Onsager's bound for 48 ions in a round harmonic trap

48 classical point ions move in three dimensions: 8 of kind A (charge q = 1, stiffness s = 1) and 40 of kind B (charge q = 1, stiffness s = 3). A pair at distance r has the energy qq′/r, and the trap gives each particle qsρ²/2, where ρ is its distance from the centre. A charge 4 of the same sign is fixed at the centre. Enclose the lowest energy E₀.

Bounds are rounded outwards (lower ones down, upper ones up). Percentage gaps come from the printed bounds.

Onsager's idea is to smear each charge over a ball of radius a. By Newton's theorem that can only lower the repulsions, and it adds the self-energy 3q²/(5a). The result is a charged fluid, whose energy is convex in its density, so it can't lie below the fluid's equilibrium.

The fluid. A layer that encloses the charge y balances at ρ³ = y/s, and adds (3/2)(sy²)^(1/3) per unit charge, whose integral is 0.9(sy⁵)^(1/3). Stiffer kinds lie inside, with empty gaps between them.
kind | y | ρ | energy
B | 4 to 44 | 1.101 to 2.448 | 698.738
A | 44 to 52 | 3.53 to 3.733 | 158.452
The total is 857.190.

Smearing also raises a particle's trap energy by (3/10)qsa². The two costs are least at a³ = q/s, when the ball has the fluid's density, and then total 0.9q²/a. The table uses the unrounded a.
kind | a | cost each | cost in all
A | 1 | 0.9 | 7.200
B | 0.6934 | 1.29802 | 51.921
Subtracting 59.121 gives E₀ ≥ 798.06.

The best of 300 numerical descents gives 798.06 ≤ E₀ ≤ 803.36. Its particles lie at these ρ:
kind | fluid | crystal | 2a | median distance to the nearest particle of any kind
A | 3.53–3.73 | 8 at 3.57–3.58 | 2.00 | 2.01
B | 1.10–2.45 | 4 at 1.46, 36 at 1.79–2.03 | 1.39 | 1.09

Overlapping balls account for 5.1% of the gap (uncertified, from unrounded values): 114 BB pairs within 1.39, the closest at 1.05. The rest is the smeared crystal's energy above the fluid's. Relative to the correlation energy, 53.83, by which the crystal undercuts the 857.190 of the fluid, the gap is 9.8%. Other shapes, each at its best size, do no better:
smearing | lower bound | gap
hollow spheres | 795.11 | 15%
Gaussian clouds | 796.06 | 14%
balls of one radius, 0.721 | 797.28 | 11%

By the virial theorem the trap holds a third of E₀, so in any ground state its energy is between 266.02 and 267.79.